Completing the square for Li₄H₂¹³⁺ as a piece of the simple cubic lattice

Nuclei 1–6, of charges 3, 3, 1, 1, 3, 3, are fixed at (0,1,0), (1,0,0), (1,1,0), (1,1,1), (1,2,1) and (2,1,1), in units of 0.5. An electron in ℝ³, at distances r₁, …, r₆ from them, has H = −½Δ − 3/r₁ − 3/r₂ − 1/r₃ − 1/r₄ − 3/r₅ − 3/r₆ in atomic units. We bound its ground energy E from below by an inequality that holds point by point.

Bounds are rounded outwards (lower ones down, upper ones up), and the proved floor on W also leaves a small margin. Gaps, and the percentages of them closed, come from the printed numbers.

For any real vector field F, ‖∇ψ + Fψ‖² ≥ 0 shows that E is at least the infimum of W = V + ½div F − ½|F|², V being H's potential. With unit vectors uᵢ pointing away from the nuclei, div uᵢ = 2/rᵢ. So F = 3u₁ + 3u₂ + u₃ + u₄ + 3u₅ + 3u₆ cancels V exactly, but reaches |F| = 14 far away and proves only E ≥ −98.

The point group C₂h makes the sites within {1,2,5,6} and {3,4} equivalent. The distances are
site | to 1 | to 2 | to 3 | to 4 | to 5 | to 6
1 | 0 | 0.707 | 0.5 | 0.707 | 0.866 | 1.12
3 | 0.5 | 0.5 | 0 | 0.5 | 0.707 | 0.707

Keep those cusps but let F = Σ fᵢuᵢ weaken with tᵢ = rᵢ/(rᵢ + 0.6). Then V + ½div F = Σ [(fᵢ − Zᵢ)/rᵢ + ½uᵢ·∇fᵢ], Zᵢ being the charges. Tuning the coefficients, and then searching among round ones nearby, gives
f₁ = 3 − 4.5t₁ − 9t₁² + 3t₁t₂ + 1.5t₁t₃ + 3t₁t₅,
f₃ = 1 − 3.5t₃ − 0.5t₃² + 3t₃(t₁+t₂) + 2t₃t₄ + 2t₃(t₅+t₆),
and the others by symmetry. Far away every t is 1, so Σ fᵢ = 4×(−3) + 2×9 = 6 and W = −18. At some nearer points, in floating point, with W from the two rounded columns before it:
point | all tᵢ | all fᵢ | V + ½div F | ½F² | W
centroid | 0.48 0.48 0.29 0.29 0.48 0.48 | 0.34 0.34 1.52 1.52 0.34 0.34 | −22.137 | 0.000 | −22.137
midway 1–3 | 0.29 0.48 0.29 0.48 0.56 0.60 | 1.94 0.24 1.58 1.90 −0.39 −0.64 | −20.419 | 0.706 | −21.125
midway 1–2 | 0.37 0.37 0.37 0.51 0.61 0.61 | 1.39 1.39 1.74 2.07 −0.83 −0.83 | −19.293 | 1.738 | −21.031
midway 1–4 | 0.37 0.51 0.37 0.37 0.51 0.57 | 1.42 0.14 1.68 1.75 0.14 −0.43 | −20.559 | 1.226 | −21.785
midway 1–5 | 0.42 0.58 0.42 0.42 0.42 0.58 | 1.05 −0.54 1.89 1.89 1.05 −0.54 | −18.930 | 2.363 | −21.293
At a nucleus W stays finite, but can depend on the direction of approach: −19.17 ± 0.81 at 1 and −21.15 ± 0.74 at 3. The lowest value that a search finds is −22.366, at the distances 0.47, 0.48, 0.53, 0.47, 0.88, 0.89 from the nuclei. Points prove nothing between them, so interval arithmetic covers space, up to symmetry, with about 100000 boxes, and proves W ≥ −22.38 in all of them and beyond. Hence E ≥ −22.38.

W is concave in the coefficients, so tuning them is a convex problem. The proved floors below come from unrounded coefficients, tuned with a penalty on their size and a margin far away to spare boxes; the last column is the optimum without those, on sample points and uncertified. If ten million boxes give no proof, the penalty is raised, and the table counts only the last try. Gaps are measured from the top of −21.589 ≤ E ≤ −21.566, which 13 Sturmian shells give in 1.6 s.
terms in fᵢ | coefficients | E ≥ | gap/(−E) | boxes | time | optimum
tᵢ | 2 | −30.9 | 43% | 4000 | 0.2 s | −30.7
up to tᵢ² | 4 | −28.3 | 31% | 20000 | 0.3 s | −28.1
up to tᵢ⁴ | 8 | −24.4 | 13% | 100000 | 0.4 s | −24.3
up to tᵢ², tᵢtⱼ | 12 | −22.04 | 2.2% | 1000000 | 6.1 s | −22.01
up to tᵢ³, tᵢtⱼ | 14 | −21.82 | 1.2% | 4000000 | 14 s | −21.80
up to tᵢ⁴, tᵢtⱼ, tᵢ²tⱼ, tᵢtⱼ² | 32 | −21.74 | 0.81% | 4000000 | 15 s | −21.67

From the optimum −28.1, two more powers of tᵢ close 58% of the gap, and the products tᵢtⱼ instead close 93%. Leaving out one product and its symmetric partners lowers the optimum −22.01 to −22.25 for t₁t₃ (0.5 apart), −22.20 for t₁t₄ (0.707 apart), −22.20 for t₁t₆ (1.12 apart), −22.12 for t₁t₂ (0.707 apart) and −22.12 for t₁t₅ (0.866 apart), but widens the fourth row's optimal gap by under a fifth for t₃t₄ (0.5 apart).